Casimir bounds for spins 1/2 and 1 on a 9-site fragment of the face-centred cubic lattice

Sites 1, 2, 3, 4, 6, 7, 8, 9 have spin s = 1; site 5 has spin s = 1/2. H = Σ J Sᵢ·Sⱼ over 16 bonds:
J = 1 on 1–3, 1–5, 1–6, 2–4, 2–5, 2–7, 3–5, 3–8, 4–5, 4–9, 5–6, 5–7, 5–8, 5–9, 6–8, 7–9
Bound E₀, the lowest of its 13,122 energies, by splitting H into solvable pieces.

Bounds are rounded outwards (lower ones down, upper ones up). Gaps come from the printed bounds.

If H is a sum of pieces, E₀ is at least the sum of their lowest eigenvalues. S(A) sums the spins on the sites A, so S(A)² = Σ s(s+1) + 2Σ Sᵢ·Sⱼ. Two such spins of sizes a and b, coupled to c (written a ⊗ b → c), have S(A)·S(B) = [c(c+1) − a(a+1) − b(b+1)]/2. Images are under the 128 symmetries generated by (3 6), (4 7), (2 4)(7 9) and (1 2)(3 4)(6 7)(8 9).

Minimizing each bond, E₀ ≥ −8×1×(1 + 1) − 8×(1/2)×(1 + 1) = −24. That would need S₅·S(1,2,3,4,6,7,8,9) = −8×1 = −8, below its minimum −4.5.

A star is a site with some of its neighbours. A linear program shares the couplings among stars:
  0.5 S₅·S(1,2,3,4,6,7,8,9) ≥ −0.5×(1/2)×(8 + 1) = −2.25
  0.5 S₁·S(3,5,6) ≥ −0.5×1×(5/2 + 1) = −1.75 [8 images]
Pairs in several pieces get their full J: 2×0.5 = 1 on 1–3, 1–5 (and pairs equivalent by symmetry). So E₀ ≥ −2.25 − 8×1.75 = −16.25. No weights do better: ⟨Sᵢ·Sⱼ⟩ = −47/32 on 1–3, 1–6, 2–4, 2–7, 3–8, 4–9, 6–8, 7–9; −0.5625 on 1–5, 2–5, 3–5, 4–5, 5–6, 5–7, 5–8, 5–9 obeys all such inequalities at this energy. But it makes S(1,3,5)² = 4.75 + 2×(−47/32 − 2×0.5625) = −0.4375, below its minimum 0.75.

Adding triangles:
  0.25 S₁·S(3,6) ≥ −0.25×1×(2 + 1) = −0.75 [8 images]
  0.25 S(1,3,5)² ≥ 0.25×(1/2)×(3/2) = 0.1875 [8 images]
Pairs in several pieces get their full J: 0.5 + 2×0.25 = 1 on 1–3; 2×0.5 = 1 on 1–5 (and pairs equivalent by symmetry). Subtract the squares' s(s+1) terms, 4×2 + 2×0.75 = 9.5. So E₀ ≥ −8×0.75 + 8×0.1875 − 9.5 = −14. Bicliques such as S(1,8)·S(3,5,6) gain nothing.

S(A)², S(B)² and S(A)·S(B) commute, so mixed pieces are solvable too, bonded or not:
  0.5 S(1,3,5,6,8)² ≥ 0.5×(1/2)×(3/2) = 0.375; likewise S(2,4,5,7,9)²
  −S₁·S₈ ≥ −1×1 = −1; likewise S₂·S₉, S₃·S₆ and S₄·S₇
Pairs in several pieces get their full J: 1 − 1 = 0 on 1–8 (and pairs equivalent by symmetry). Subtract the squares' s(s+1) terms, 4×2 + 1×0.75 = 8.75. So E₀ ≥ 2×0.375 − 4×1 − 8.75 = −12.

Any state's mean energy bounds E₀ from above. A collinear state with 3, 4, 6, 7 down frustrates 1–5, 2–5, 5–8, 5–9 and gives −8×1 − 4×0.5 + 4×0.5 = −8. In a coupled state Sᵢ acts as gᵢS(A) (projection theorem), with g = 1 at first. Joining A to B adds the energy K times the product S(A)·S(B), where K = Σ J gᵢgⱼ over the bonds between them:
  Align S(1,8) to 2: g = 1/2.
  Align S(2,9) to 2: g = 1/2.
  Align S(3,6) to 2: g = 1/2.
  Align S(4,7) to 2: g = 1/2.
  S(1,8) with S(3,6), 2 ⊗ 2 → 0: product (0 − 6 − 6)/2 = −6, K = 4×1×(1/2)×(1/2) = 1, energy −6.
  S(2,9) with S(4,7), 2 ⊗ 2 → 0: product (0 − 6 − 6)/2 = −6, K = 4×1×(1/2)×(1/2) = 1, energy −6.
So E₀ ≤ −2×6 = −12, with S = 1/2 carried by S₅.

method | certified E₀ | relative gap to −12.000
16 bonds | ≥ −24.000 | 100%
+ 279 stars | ≥ −16.250 | 35%
+ 8 triangles | ≥ −14.000 | 17%
+ 14 bicliques | ≥ −14.000 | 17%
6 pieces as above | ≥ −12.000 | 0
SDP, ⟨O†O⟩ ≥ 0 for O linear in the spins (4 moments, <0.1 s) | ≥ −16.751 | 40%
SDP, O quadratic (32 moments, <0.1 s) | ≥ −12.340 | 2.8%
collinear | ≤ −8.000 | 33%
coupled | ≤ −12.000 | 0

The bounds meet: E₀ = −12 exactly, and the coupled state minimizes every piece of the last split at once.